Gap of a frustration-free condensate with 6 modes

N bosons with annihilators a, b, c, d, e, f have the Hamiltonian H/N, where H = 2B₁†B₁ + 3B₂†B₂ + B₃†B₃ and
B₁ = 2ae − bd
B₂ = 2af − cd
B₃ = bf − ce
Bound the least nonzero level Δ as N → ∞.

All bounds are rounded outwards (lower ones down, upper ones up). The percentage width comes from the printed bounds.

H is a sum of positive terms hᵢⱼ, one for each pair of particles. On monomials in the creation operators it acts by differentiation, and is an integer matrix. It conserves n(b) + n(c) − n(d), n(b) + n(e) and n(c) + n(f). Two particles: H = [[8,−4], [−4,2]] on ae,bd; H = [[12,−6], [−6,3]] on af,cd; H = [[1,−1], [−1,1]] on bf,ce; and H = 0 on any other pair. So a pair term has norm 15.

Upper bounds. A condensate φ on which every B vanishes has zero energy. Move one boson to an eigenvector of the weighted sum of ∇B∇Bᵀ/|φ|². That state is an eigenstate of H/N up to an error of order 1/√N, so each nonzero eigenvalue x is at least Δ. A search for condensates with low x gave these examples. By amplitudes a:b:c:d:e:f,
0:1:0:0:0:0 has [[0,0,0,0,0,0], [0,0,0,0,0,0], [0,0,0,0,0,0], [0,0,0,2,0,0], [0,0,0,0,0,0], [0,0,0,0,0,1]], x⁴(x − 1)(x − 2) = 0, so Δ ≤ 1.
0:0:1:0:0:0 has [[0,0,0,0,0,0], [0,0,0,0,0,0], [0,0,0,0,0,0], [0,0,0,3,0,0], [0,0,0,0,1,0], [0,0,0,0,0,0]], x⁴(x − 1)(x − 3) = 0, so Δ ≤ 1.
0:0:0:0:1:0 has [[8,0,0,0,0,0], [0,0,0,0,0,0], [0,0,1,0,0,0], [0,0,0,0,0,0], [0,0,0,0,0,0], [0,0,0,0,0,0]], x⁴(x − 1)(x − 8) = 0, so Δ ≤ 1.
0:0:0:0:0:1 has [[12,0,0,0,0,0], [0,1,0,0,0,0], [0,0,0,0,0,0], [0,0,0,0,0,0], [0,0,0,0,0,0], [0,0,0,0,0,0]], x⁴(x − 1)(x − 12) = 0, so Δ ≤ 1.
0:0:1:0:0:1 has [[12,0,0,−6,0,0], [0,1,0,0,−1,0], [0,0,0,0,0,0], [−6,0,0,3,0,0], [0,−1,0,0,1,0], [0,0,0,0,0,0]]/2, x⁴(x − 1)(2x − 15) = 0, so Δ ≤ 1.
0:0:0:0:1:1 has [[20,0,0,0,0,0], [0,1,−1,0,0,0], [0,−1,1,0,0,0], [0,0,0,0,0,0], [0,0,0,0,0,0], [0,0,0,0,0,0]]/2, x⁴(x − 1)(x − 10) = 0, so Δ ≤ 1.

Lower bounds. H² sums products of pair terms that coincide (≥ 0), share one particle (T) or are disjoint (R ≥ 0). If T + tR ≥ κH for n particles and some fixed t, averaging over the n-subsets of N particles gives T + tR(n − 3)/(N − 3) ≥ κH(N − 2)/(n − 2). For large N the left side is at most H², so Δ ≥ κ/(n − 2). For n = 3, κ is the least generalized eigenvalue away from the zero mode. On the classes of connected states on which H acts, leaving out repeated spectra:
a²e,abd: H = [[16,−4], [−8,2]], T = [[128,−32], [−64,16]], κ = 8
a²f,acd: H = [[24,−6], [−12,3]], T = [[288,−72], [−144,36]], κ = 12
abe,b²d: H = [[8,−8], [−4,4]], T = [[16,−16], [−8,8]], κ = 2
abf,ace,bcd: H = [[13,−1,−6], [−1,9,−4], [−6,−4,5]], T = [[24,4,−14], [4,16,−10], [−14,−10,12]], 29κ² − 108κ + 92 = 0, κ = (54 − 2√62)/29
acf,c²d: H = [[12,−12], [−6,6]], T = [[36,−36], [−18,18]], κ = 3
aef,bdf,cde: H = [[20,−4,−6], [−4,3,−1], [−6,−1,4]], T = [[192,−46,−50], [−46,4,19], [−50,19,6]], 11κ² − 72κ − 337 = 0, κ = (36 − √5003)/11
b²f,bce: H = [[2,−1], [−2,1]], T = [[2,−1], [−2,1]], κ = 1
That proves nothing.
For n = 4, t = 1, κ is the least generalized eigenvalue away from the zero mode. On the worst classes of connected states on which H acts, leaving out repeated spectra:
a²ef,abdf,acde,bcd²: H = [[40,−4,−6,0], [−8,15,−1,−12], [−12,−1,12,−8], [0,−6,−4,10]], T + R = [[1184,−174,−218,96], [−348,128,71,−112], [−436,71,122,−84], [96,−56,−42,74]], 7κ³ − 283κ² + 2259κ − 4675 = 0, κ = 3.384
ab²e,b³d: H = [[8,−12], [−4,6]], T + R = [[32,−48], [−16,24]], κ = 4
ab²f,abce,b²cd: H = [[14,−1,−6], [−2,9,−8], [−6,−4,7]], T + R = [[50,3,−28], [6,33,−36], [−28,−18,32]], 31κ² − 231κ + 408 = 0, κ = 2.877
abcf,ac²e,bc²d: H = [[13,−2,−12], [−1,10,−4], [−6,−4,8]], T + R = [[61,6,−64], [3,34,−20], [−32,−20,42]], 16κ² − 133κ + 257 = 0, κ = 3.055
abef,ace²,b²df,bcde: H = [[21,−2,−8,−6], [−1,18,0,−4], [−4,0,6,−1], [−6,−8,−2,6]], T + R = [[249,−26,−124,−56], [−13,194,16,−50], [−62,16,26,14], [−56,−100,28,39]], 105κ³ − 2312κ² + 11250κ + 16029 = 0, κ = −1.143
abf²,acef,bcdf,c²de: H = [[26,−1,−6,0], [−2,21,−4,−12], [−12,−4,6,−2], [0,−6,−1,8]], T + R = [[386,−21,−98,24], [−42,269,−44,−160], [−196,−44,59,24], [24,−80,12,44]], 155κ³ − 4183κ² + 26130κ + 25286 = 0, κ = −0.8488
adef,bd²f,cd²e: H = [[20,−8,−12], [−4,5,−1], [−6,−1,7]], T + R = [[244,−108,−136], [−54,16,38], [−68,38,30]], 17κ² − 169κ − 482 = 0, κ = −2.314
ae²f,bdef,cde²: H = [[28,−4,−6], [−8,3,−2], [−6,−1,5]], T + R = [[512,−78,−100], [−156,21,36], [−100,18,14]], 13κ² − 219κ − 354 = 0, κ = −1.485
aef²,bdf²,cdef: H = [[32,−4,−6], [−4,4,−1], [−12,−2,4]], T + R = [[672,−92,−122], [−92,10,18], [−244,36,43]], 7κ² − 142κ − 109 = 0, κ = (71 − 2√1451)/7
b³f,b²ce: H = [[3,−1], [−3,1]], T + R = [[6,−2], [−6,2]], κ = 2
b²f²,bcef,c²e²: H = [[4,−1,0], [−4,2,−4], [0,−1,4]], T + R = [[12,−4,4], [−16,8,−16], [4,−4,12]], (κ − 2)(κ − 4) = 0, κ = 2
That proves nothing.

Lower bounds on Δ as n grows. Knabe's version uses only the n-particle gap ε and the pair term's norm, and the other columns are κ/(n − 2):
n | largest matrix | gap ε of H ≥ | Knabe (ε − 15)/(n − 2) | t = 0 | t = 1 | t = 100 | seconds
3 | 3 | 3 | none | fails (≈ −3.2) | fails (≈ −3.2) | fails (≈ −3.2) | 0.03
4 | 4 | 4 | none | fails (≈ −1.2) | fails (≈ −1.2) | fails (≈ −1.2) | 0.07
5 | 5 | 5 | none | fails (≈ −0.25) | fails (≈ −0.25) | fails (≈ −0.25) | 0.1
7 | 8 | 7 | none | 0.475 | 0.475 | 0.475 | 1
10 | 14 | 10 | none | 0.829 | 0.829 | 0.829 | 4

So 0.829 ≤ Δ ≤ 1, a width of 17% of the upper bound. A worst state (uncertified) at n = 10, t = 100 has mean composition ≈0:1:9:20:69:1%, against 0:0:0:0:100:0% for the nearest tied best condensate above.